A ladder of bounds on the lowest ¹A′, ³A′ and ³A″ levels of LiH₂³⁺ (isosceles triangle with apex angle 120°, R = 0.8 bohr)

Two electrons move in the continuum around fixed nuclei: Li and H(2) are each a distance R from H(1), at an angle of 120°, where R = 0.8. In atomic units Ĥ = h₁ + h₂ + 1/r₁₂, with h = −∇²/2 − 3/r_Li − 1/r_H(1) − 1/r_H(2). Energies omit the nuclear repulsion, 1/0.8 + 3/0.8 + 3/1.386 ≈ 7.165. The point group is Cs, with Li at (0.42, 0, 0), H(1) at (−0.33, −0.26, 0) and H(2) at (−0.94, 0.26, 0). In each of the sectors ¹A′ (totally symmetric), ³A′ and ³A″ (transforming like z), the levels are E₀ ≤ E₁ ≤ …, with each multiplet counted once. Enclose E₀.

Bounds are rounded outwards (lower ones and ρ down, upper ones up). Percentage gaps come from the printed numbers.

The simplest bound unites the centres. With the hydrogen-like g_A = −∇²/2 − 5/r_A, h = (3/5)g_Li + (1/5)g_H(1) + (1/5)g_H(2), so dropping the repulsion and filling each g's shells gives at least −25 for singlets (1s²) and −15.625 for triplets (1s 2s). The states of h below −1 are counted by the eigenvalues above 1 of its Birman–Schwinger kernel. Expanding that in 1518 Sturmians, with a bound on the rest, shows that eigenvalue number 15 is at most 0.935, so there are only 14: 10×a′ + 4×a″. Gaussian orbitals |i⟩ approximate those, and 9×a′ + 4×a″ more allow for correlation. Bounds on their residuals prove h ≥ Σ eᵢ|i⟩⟨i| − 1(1 − P), where P projects on all 27. These are the main ones used below, with their radius about the centre of charge, their mean inverse distance from each kind of centre (which shows where they sit) and their e:

orbital | √⟨r²⟩ | ⟨1/r_Li⟩ | ⟨1/r_H(1)⟩ | ⟨1/r_H(2)⟩ | e
1a′ | 0.659 | 2.95 | 1.39 | 0.79 | −6.544
2a′ | 1.08 | 1.15 | 1.48 | 1.43 | −3.500
3a′ | 1.35 | 0.93 | 0.96 | 0.77 | −2.571
1a″ | 1.38 | 0.93 | 0.86 | 0.69 | −2.489
4a′ | 1.9 | 0.87 | 0.67 | 0.50 | −2.147
5a′ | 2.0 | 0.69 | 0.69 | 0.80 | −1.590
2a″ | 2.2 | 0.55 | 0.55 | 0.57 | −1.405
3a″ | 2.4 | 0.50 | 0.50 | 0.45 | −1.295
4a″ | 3.1 | 0.46 | 0.44 | 0.38 | −1.196

¹A′ has 19·20/2 (a′⊗a′) + 8·9/2 (a″⊗a″) = 226 configurations. ³A′ has 19·18/2 (a′⊗a′) + 8·7/2 (a″⊗a″) = 199 configurations. ³A″ has 19·8 (a′⊗a″) = 152 configurations. Without repulsion a configuration has its bare energy, the sum of its e. A state with an electron outside P is only known to lie above −6.544 − 1 = −7.544, a ceiling on every bound from these orbitals. Bazley's projection restores part of the repulsion: by Cauchy–Schwarz, 1/r₁₂ is at least the operator that is (Q r₁₂ Q)⁻¹ on a set Q of configurations and 0 elsewhere, so that replacement lowers every level.

Alone in Q, a configuration is lifted by 1/⟨r₁₂⟩, which is less than its true ⟨1/r₁₂⟩, while the others stay at their bare energies. The lowest few are:

sector | configuration | bare | ⟨r₁₂⟩ | bare + 1/⟨r₁₂⟩ | ⟨1/r₁₂⟩
¹A′ | (1a′)² | −6.544 − 6.544 = −13.088 | 0.7297 | −11.72 | 1.86
¹A′ | 1a′ 2a′ | −6.544 − 3.500 = −10.044 | 1.183 | −9.20 | 1.18
¹A′ | 1a′ 3a′ | −6.544 − 2.571 = −9.115 | 1.316 | −8.36 | 0.993
¹A′ | 1a′ 4a′ | −6.544 − 2.147 = −8.691 | 1.683 | −8.10 | 0.831
³A′ | 1a′ 2a′ | −6.544 − 3.500 = −10.044 | 1.361 | −9.31 | 0.852
³A′ | 1a′ 3a′ | −6.544 − 2.571 = −9.115 | 1.440 | −8.42 | 0.822
³A′ | 1a′ 4a′ | −6.544 − 2.147 = −8.691 | 1.730 | −8.11 | 0.685
³A′ | 1a′ 5a′ | −6.544 − 1.590 = −8.134 | 2.092 | −7.66 | 0.595
³A″ | 1a′ 1a″ | −6.544 − 2.489 = −9.033 | 1.452 | −8.34 | 0.817
³A″ | 1a′ 2a″ | −6.544 − 1.405 = −7.949 | 2.225 | −7.50 | 0.537
³A″ | 1a′ 3a″ | −6.544 − 1.295 = −7.839 | 2.364 | −7.42 | 0.494
³A″ | 1a′ 4a″ | −6.544 − 1.196 = −7.740 | 2.943 | −7.40 | 0.427

With Q made of all configurations of the lowest orbitals (17 s in all), each sector's first two levels are bounded as follows:

orbitals | size of Q in ¹A′ | E₀ ≥ | E₁ ≥ | size of Q in ³A′ | E₀ ≥ | E₁ ≥ | size of Q in ³A″ | E₀ ≥ | E₁ ≥
1 | 1 | −11.718 | −10.044 | 0 | −10.044 | −9.115 | 0 | −9.033 | −7.949
2 | 3 | −11.686 | −9.158 | 1 | −9.310 | −9.115 | 0 | −9.033 | −7.949
3 | 6 | −11.682 | −9.157 | 3 | −9.310 | −8.691 | 0 | −9.033 | −7.949
4 | 7 | −11.678 | −9.157 | 3 | −9.310 | −8.691 | 3 | −8.344 | −7.949
6 | 16 | −11.645 | −9.130 | 10 | −9.287 | −8.412 | 5 | −8.337 | −7.949
9 | 31 | −11.641 | −9.117 | 22 | −9.281 | −8.407 | 14 | −8.333 | −7.839
14 | 65 | −11.632 | −9.115 | 51 | −9.278 | −8.390 | 40 | −8.315 | ceiling
20 | 126 | −11.606 | −9.070 | 106 | −9.260 | −8.372 | 84 | −8.297 | ceiling
27 | 226 | −11.482 | −9.014 | 199 | −9.233 | −8.347 | 152 | −8.274 | ceiling

For a normalized ψ of K symmetrized correlated Gaussians, λ = ⟨Ĥ⟩ is an upper bound and r = (Ĥ − λ)ψ is the residual. If λ < ρ ≤ E₁, then (Ĥ − E₀)(Ĥ − ρ) ≥ 0, which gives Temple's E₀ ≥ λ − ‖r‖²/(ρ − λ). Even with half its kinetic energy, h is certified to stay above −11.4. So with T the electrons' kinetic energy and any s > 0, Ĥ + c ≥ (T + s)/2 for c = 22.8 + s/2. Dividing the product by Ĥ + c discounts the residual's short wavelengths, and gives the weighted bound E₀ ≥ λ − μ(ρ + c)/(ρ − λ) for a certified μ ≥ 2⟨r|(T + s)⁻¹|r⟩. Both norms are rounded up far enough to cover the rounding of λ.

¹A′ has ρ = −9.014, s = 5 and c = 25.3:

K | λ | ‖r‖² | μ | Temple's bound | weighted bound | seconds
4 | −11.274 | 25.2 | 0.175 | −22.5 | −12.536 | 0.2
8 | −11.340 | 18.2 | 0.0632 | −19.17 | −11.783 | 0.5
16 | −11.3633 | 8.71 | 0.0130 | −15.08 | −11.4535 | 1.0
32 | −11.3680 | 3.91 | 0.00208 | −13.03 | −11.3824 | 2.2
64 | −11.36885 | 1.73 | 0.000263 | −12.104 | −11.37067 | 5.8
128 | −11.368945 | 0.641 | 2.35×10⁻⁵ | −11.642 | −11.369108 | 16
256 | −11.3689525 | 0.337 | 3.01×10⁻⁶ | −11.513 | −11.3689734 | 56

In the last row ρ − λ = 2.3549525, so the weighted bound subtracts 3.01×10⁻⁶·16.286/2.3549525 ≤ 0.0000209.

³A′ has ρ = −8.347, s = 5 and c = 25.3:

K | λ | ‖r‖² | μ | Temple's bound | weighted bound | seconds
4 | −9.063 | 19.0 | 0.207 | −35.6 | −13.965 | 0.2
8 | −9.168 | 12.6 | 0.0923 | −24.6 | −11.074 | 0.4
16 | −9.207 | 8.15 | 0.0239 | −18.69 | −9.679 | 0.9
32 | −9.2176 | 4.28 | 0.00504 | −14.14 | −9.3158 | 1.9
64 | −9.2196 | 1.85 | 0.000676 | −11.34 | −9.2328 | 5.2
128 | −9.21992 | 0.988 | 8.41×10⁻⁵ | −10.36 | −9.22156 | 16
256 | −9.219958 | 0.398 | 1.37×10⁻⁵ | −9.676 | −9.220225 | 54

In the last row ρ − λ = 0.872958, so the weighted bound subtracts 1.37×10⁻⁵·16.953/0.872958 ≤ 0.000267.

³A″ has ρ = −7.544, s = 5 and c = 25.3:

K | λ | ‖r‖² | μ | Temple's bound | weighted bound | seconds
4 | −8.185 | 15.7 | 0.123 | −32.7 | −11.593 | 0.4
8 | −8.240 | 10.2 | 0.0374 | −22.9 | −9.195 | 0.8
16 | −8.256 | 5.51 | 0.00946 | −16.00 | −8.492 | 1.8
32 | −8.2603 | 2.72 | 0.00157 | −12.06 | −8.2993 | 3.9
64 | −8.26098 | 1.34 | 0.000336 | −10.13 | −8.26931 | 9.3
128 | −8.26110 | 0.499 | 7.47×10⁻⁵ | −8.957 | −8.26295 | 26
256 | −8.261123 | 0.430 | 1.80×10⁻⁵ | −8.861 | −8.261569 | 95

In the last row ρ − λ = 0.717123, so the weighted bound subtracts 1.80×10⁻⁵·17.756/0.717123 ≤ 0.000446.

Here are the lower bounds together. In brackets is each one's gap to the best upper bound, relative to the ionization energy (the ion's ground energy, from a separate trial function, less this level's upper bound: −6.541 + 11.368 = 4.827 for ¹A′, −6.541 + 9.219 = 2.678 for ³A′, −6.541 + 8.261 = 1.720 for ³A″).

method | ¹A′ | ³A′ | ³A″
united centres | −25 (282%) | −15.625 (239%) | −15.625 (428%)
bare | −13.088 (36%) | −10.044 (31%) | −9.033 (45%)
Bazley, one configuration | −11.718 (7.2%) | −9.310 (3.4%) | −8.345 (4.9%)
Bazley, 27 orbitals | −11.482 (2.3%) | −9.233 (0.49%) | −8.274 (0.75%)
Temple | −11.513 (3.0%) | −9.676 (17%) | −8.861 (35%)
weighted | −11.3689734 (0.00043%) | −9.220225 (0.010%) | −8.261569 (0.026%)
E₀ ∈ | [−11.3689734, −11.3689525] | [−9.220225, −9.219958] | [−8.261569, −8.261123]

³A′ − ¹A′ is in [2.1487275, 2.1490154], and the first row whose bound on ³A′ proves that order is "bare". ³A″ − ¹A′ is in [3.1073835, 3.1078504], and the first row whose bound on ³A″ proves that order is "bare". Adding at least 7.165 for the centres puts ¹A′ above −4.204, at least 3.018 above separated ground-state Li⁺ + H⁺ + H⁺ (at most −(3 − 5/16)² ≤ −7.222, by a screened 1s² trial function). Adding at least 7.165 for the centres puts ³A′ above −2.056, at least 2.944 above separated ground-state Li²⁺ + H + H⁺ (−9/2 − 1/2 = −5). The lowest triplet is ³A′, as the same methods give ³A″ ≥ −8.261569. The last trial functions have these means, which are not bounds (Σ runs over the electrons, and equivalent centres are averaged):

state | kinetic energy | r₁₂ | 1/r₁₂ | Σ1/r_Li | Σ1/r_H(1) | Σ1/r_H(2)
¹A′ | 7.414 | 0.850 | 1.569 | 5.304 | 2.805 | 1.635
³A′ | 6.871 | 1.47 | 0.787 | 3.974 | 2.725 | 2.229
³A″ | 5.753 | 1.65 | 0.718 | 3.709 | 2.163 | 1.442